Random isotopes in a harmonic diamond lattice: the zero-point energy

Atoms of mass 1 on the infinite diamond lattice have one displacement x each. A site has 4 neighbours. A bond costs ½K(x_i − x_j)², with K = 1. Independently, with probability 1/2, each atom has its mass multiplied by 1/4.
Bound the quantum ground-state energy per atom, e, with ħ = 1.

Bounds and ranges, including those in percent, are rounded outwards (lower ends down, upper ends up). Gaps and other percentages come from the printed bounds.

Let ξ = 1 or 4 be the factor on an atom's inverse mass, so that ξ_k = ⟨ξᵏ⟩ = 5/2, 17/2, 65/2, 257/2, 1025/2. With D the force-constant matrix in mass-weighted coordinates, e = ½ tr √D per atom. This is 0.96175 to 0.96181 if every ξ = 1, and 1.92350 to 1.92362 if every ξ = 4. It is jointly concave in the ξ's and, as a trace norm, jointly convex in their square roots. By Jensen's inequality, the uniform crystal with ξ = 5/2 gives e ≤ 1.5208, and that with ξ = 9/4 = ⟨√ξ⟩² gives e ≥ 1.4426. The latter is also the energy of two pure domains, up to rounding.

At most μ₀ = 1 mode per atom can have ω > 0. The moments μ_k = tr Dᵏ per atom are sums over closed walks on the atoms. Staying has the weight 4/m, and stepping along a bond −K/m. Using one atom j times brings a factor ξ_j:
μ₁ = 4ξ₁ = 10
μ₂ = 16ξ₂ + 4ξ₁² = 161
μ₃ = 64ξ₃ + 48ξ₁ξ₂ = 3100
μ₄ = 256ξ₄ + 256ξ₁ξ₃ + 132ξ₂² + 24ξ₁²ξ₂ = 64508
μ₅ = 1024ξ₅ + 1280ξ₁ξ₄ + 1360ξ₂ξ₃ + 240ξ₁²ξ₃ + 240ξ₁ξ₂² = 1403800

Now 2e sums ω over the modes, and μ_k sums ω²ᵏ. By Hölder's inequality, e ≤ ½√(μ₀μ₁) ≤ 1.5812 and e ≥ ½√(μ₁³/μ₂) ≥ 1.2461. Polynomials that are nonnegative for ω ≥ 0 and have no odd power beyond ω, summed over the modes, do better:
(ω − 2)²(ω − 5)²(ω² + 14ω + 59) = ω⁶ − 68ω⁴ + 2211ω² − 6860ω + 5900 ≥ 0, so 13720e ≤ 5900μ₀ + 2211μ₁ − 68μ₂ + μ₃, or e ≤ 1.4696.
ω(ω − 3)²(ω − 5)²(79ω³ + 1264ω² + 7201ω + 15360) = 79ω⁸ − 5597ω⁶ + 145549ω⁴ − 2066175ω² + 3456000ω ≥ 0, so 6912000e ≥ 2066175μ₁ − 145549μ₂ + 5597μ₃ − 79μ₄, or e ≥ 1.3719.

Such polynomials with n double roots need the moments up to μ_2n, and the best roots are Gauss nodes. The moments are exact, from an expansion in the fluctuations of ξ with the listed number of terms.
n | μ_2n/μ_(2n−1) | terms | e ≥ | e ≤ | gap/upper bound | seconds from n − 1 to n
2 | 20.8 | 112 | 1.383 | 1.464 | 5.5% | 0.001
3 | 22.4 | 730 | 1.4249 | 1.4515 | 1.8% | 0.003
4 | 23.4 | 4366 | 1.4367 | 1.4485 | 0.81% | 0.009
5 | 24.1 | 25504 | 1.4413 | 1.4474 | 0.42% | 0.04
6 | 24.6 | 146724 | 1.4435 | 1.4469 | 0.23% | 0.3
7 | 25.0 | 833780 | 1.44459 | 1.44662 | 0.14% | 2
In all, 1.44459 ≤ e ≤ 1.44662.

The random mixture lies 0.1% to 0.3% above two pure domains, so zero-point motion strictly favours demixing. At other probabilities, with n = 6 or the domains for the lower bound:
probability | μ₁ | μ₂ | e ≥ | e ≤ | excess over domains
0.1 | 5.2 | 46.76 | 1.05792 (domains) | 1.05979 | at most 0.18%
0.25 | 7 | 88.25 | 1.2021 (domains) | 1.2056 | at most 0.29%
0.75 | 13 | 238.25 | 1.68378 | 1.68634 | 0.03% to 0.20%
0.9 | 14.8 | 286.76 | 1.82732 (domains) | 1.82909 | at most 0.097%